The second electron miniband of a CdZnSe/ZnSe superlattice with four layers in 8.8 nm

At zero in-plane momentum, an electron's envelope u(z) has H = −(d/dz) p (d/dz) + V, with p = (38.1/m) meV nm² for a relative mass m. These model layers repeat without end:

layer | material | d (nm) | V (meV) | m
1 | ZnSe | 1.5 | 250 | 0.16
2 | Cd0.3Zn0.7Se | 3 | 0 | 0.14
3 | ZnSe | 0.8 | 250 | 0.16
4 | Cd0.3Zn0.7Se | 3.5 | 0 | 0.14

Enclose miniband 2 for all Bloch vectors, in meV.

All bounds are rounded outwards (lower ones down, upper ones up). Widths, gaps and percentages come from the printed bounds.

A free (Neumann) cut lets u jump, so it can only lower the levels. A hard (Dirichlet) one forces u = 0, and can only raise them. Neither leaves any dependence on the Bloch vector. Cutting all four interfaces leaves boxes with levels V + p(jπ/d)², from j = 0 if free and j = 1 if hard. Here p ≈ 238.13, 272.14, 238.13, 272.14 and pπ²/d² ≈ 1045, 298.4, 3672, 219.3. Rounded outwards, the free levels start 0, 0, 219 and the hard ones 220, 299, 878.

Cutting through the middles of layers 1 and 3 leaves two wells.

between layers | lowest free levels ≥ | lowest hard levels ≤
1 and 3 | 55.2, 277.0 | 156.0, 625.7
3 and 1 | 47.3, 231.2 | 124.2, 498.0

Sorted, these put miniband 2 in [55.2, 156.0] and miniband 3 above 231.2, which proves a gap between them.

Each level is certified by a count. A layer's solution with end values u and w gives ⟨H − E⟩ = a(u² + w²) − 2buw, where q = √(|E − V|/p), a = pq cot qd and b = pq/sin qd (hyperbolic if E < V). Adding these forms gives an exact Schur complement, a cyclic matrix in which neighbouring interfaces couple by −b (the last by +b if u is antiperiodic). So the levels below E number Σ ⌊qd/π⌋, over layers with E > V, plus that matrix's negative pivots (Wittrick–Williams).

By Floquet theory the bottom of miniband 2 is the second antiperiodic level. At E = 94.6, with p and q unrounded in the later columns:

layer | E − V | q | qd | a | b
1 | −155.4 | 0.8078 | 1.212 | 229.772 | 125.660
2 | 94.6 | 0.5896 | 1.769 | −32.185 | 163.648
3 | −155.4 | 0.8078 | 0.646 | 337.986 | 277.903
4 | 94.6 | 0.5896 | 2.064 | −86.151 | 182.118

From the interface before layer 1, the diagonal is 143.621, 197.587, 305.801, 251.835 and the corner entry 182.118. These rounded entries have pivots 144, 87.6, 0.23, −1933, of the same signs as the exact ones, so the count is 0 + 1 = 1 and the bottom is above 94.6.

The top of miniband 2 is the second periodic level. At E = 139.9:

layer | E − V | q | qd | a | b
1 | −110.1 | 0.6800 | 1.020 | 210.32 | 134.23
2 | 139.9 | 0.7170 | 2.151 | −127.88 | 233.30
3 | −110.1 | 0.6800 | 0.544 | 326.45 | 283.47
4 | 139.9 | 0.7170 | 2.509 | −266.41 | 330.23

From the interface before layer 1, the diagonal is −56.09, 82.44, 198.57, 60.04 and the corner entry −330.23. These rounded entries have pivots −56.1, 404, 63.7, −14.0, of the same signs as the exact ones, so the count is 0 + 2 = 2 and the top is below 139.9.

Bisecting on the same count gives the levels for each choice of cut:

cut at | bottom ≥ | top ≤ | excess over the last row's width | time
every interface | 0 | 299 | 562% | –
every barrier | 55.2 | 156.0 | 123% | 0.1 s
middle of layer 1 only | 94.0 | 140.4 | 2.8% | 64 ms on average
middle of layer 2 only | 88 | 251 | 261% | –
middle of layer 3 only | 72.6 | 142.1 | 54% | –
middle of layer 4 only | 77 | 251 | 285% | –
no cut | 94.68 | 139.82 | – | 55 ms

The free cut in layer 3 loses about 22 at the bottom. Adding γu² just after it and subtracting γu² just before it changes nothing in the uncut crystal, but makes the bound 92.55 at γ = −260, 94.68 at γ = −520 and 93.87 at γ = −1000 meV nm. These γ are chosen from the uncut crystal's edge state, as about half, once and twice its p(du/dz)/u ≈ −524 there.

With no cut, the bottom is also at most 94.69 and the top at least 139.81, so the width lies in [45.12, 45.14]. Miniband 1 ends in [70.01, 70.02], so the gap below lies in [24.66, 24.68]. Miniband 3 starts in [250.97, 250.98], so the gap above lies in [111.15, 111.17].